Valence bonds for a Heisenberg magnet on the complete bipartite graph of 2 + 3 sites

Site i has spin sᵢ and spin vector Sᵢ (ħ = 1). Enclose the lowest level E₀ of total spin 1/2, for
  (a) H = S₁·S₃ + 2S₁·S₄ + 2S₁·S₅ + S₂·S₃ + 2S₂·S₄ + 2S₂·S₅, with all spins 1/2
  (b) H = 2S₁·S₃ + 3S₁·S₄ + S₁·S₅ + 2S₂·S₃ + S₂·S₄ + 3S₂·S₅, with all spins 1/2
  (c) H = 2S₁·S₃ + 2S₁·S₄ + 2S₁·S₅ + 3S₂·S₃ + 5S₂·S₄ + 3S₂·S₅, with all spins 1/2

Bounds, including those on percentages, are rounded outwards (lower ones down, upper ones up). Percentages come from the rounded numbers as printed.

(a) Let (i j) be the singlet ↑ᵢ↓ⱼ − ↓ᵢ↑ⱼ, and let the unpaired spin point up. A basis is a = (1 2)(3 4), b = (2 3)(4 5), c = (1 2)(4 5), d = (1 4)(2 3), e = (2 5)(3 4). The operator Tᵢⱼ = ½ − 2Sᵢ·Sⱼ is 1 minus the swap, and crossed bonds reduce by (1 3)(2 4) = (1 2)(3 4) + (1 4)(2 3) and (1 3)↑₂ = (1 2)↑₃ + (2 3)↑₁. It turns a, b, c, d, e into
  T₁₃: a + d, b + c, b + c, a + d, −a − b − c − d
  T₁₄: −d, −d, a + b + c + d + e, 2d, a + b + c + d + e
  T₁₅: a + e, b + d, −a − b − d − e, b + d, a + e
  T₂₃: −d, 2b, −b, 2d, −b
  T₂₄: a + d, b + e, −a − b − d − e, a + d, b + e
  T₂₅: −e, −e, a + b + c + d + e, a + b + c + d + e, 2e
Here H = 5/2 + K/2 with K = −T₁₃ − 2T₁₄ − 2T₁₅ − T₂₃ − 2T₂₄ − 2T₂₅, and
  Ka = −5a
  Kb = −7b − c
  Kc = −5c
  Kd = −5a − 4b − 2c − 13d − 2e
  Ke = −3a − 2b − c − d − 10e

The characteristic polynomial is x⁵ + 40x⁴ + 614x³ + 4536x² + 16185x + 22400 = (x + 5)²(x + 7)(x² + 23x + 128). The lowest root is −23/2 − √17/2 ≈ −13.5616. Hence E₀ = −13/4 − √17/4 ≈ −4.2808. The best single pairing, (1 5)(2 4), has −3, so resonance supplies about 30% of E₀.

(b) Here H = 3 + K/2 with K = −2T₁₃ − 3T₁₄ − T₁₅ − 2T₂₃ − T₂₄ − 3T₂₅, and
  Ka = −4a + 2d + 2e
  Kb = −8b − 2c + 2d + 2e
  Kc = −4a − 4b − 8c − 4d − 4e
  Kd = −6a − 4b − 3c − 17d − 3e
  Ke = −2a − c − d − 11e

The characteristic polynomial is x⁵ + 48x⁴ + 872x³ + 7472x² + 30080x + 45696 = (x² + 16x + 56)(x³ + 32x² + 304x + 816). At x = −16.79 − u, x³ + 32x² + 304x + 816 is −(u³ + 18.37u² + 75.1523u + 0.398…), which has no zero for u ≥ 0, and at x = −16.78 it has the other sign, about 0.35. The factor x² + 16x + 56 first vanishes at −8 − 2√2 ≈ −10.83. So the lowest root lies between −16.79 and −16.78. Hence −5.395 ≤ E₀ ≤ −5.39. The best single pairing, (1 4)(2 5), has −9/2, so resonance supplies between 16% and 17% of E₀.

(c) Here H = 17/4 + K/2 with K = −2T₁₃ − 2T₁₄ − 2T₁₅ − 3T₂₃ − 5T₂₄ − 3T₂₅, and
  Ka = −9a − 2d + e
  Kb = −15b − 2c − 2e
  Kc = 2a + 3b − 7c + 2d + 2e
  Kd = −10a − 5b − 3c − 22d − 3e
  Ke = −2a − 2b − 15e

The characteristic polynomial is x⁵ + 68x⁴ + 1770x³ + 22064x² + 131897x + 303500 = (x² + 24x + 125)(x³ + 44x² + 589x + 2428). At x = −22.94 − u, x³ + 44x² + 589x + 2428 is −(u³ + 24.82u² + 149.0108u + 0.969…), and at x = −22.93 it is about 0.52. The factor x² + 24x + 125 first vanishes at −12 − √19 ≈ −16.36. So the lowest root lies between −22.94 and −22.93. Hence −7.22 ≤ E₀ ≤ −7.215. The best single pairing, (1 3)(2 4), has −21/4, so resonance supplies between 27% and 28% of E₀.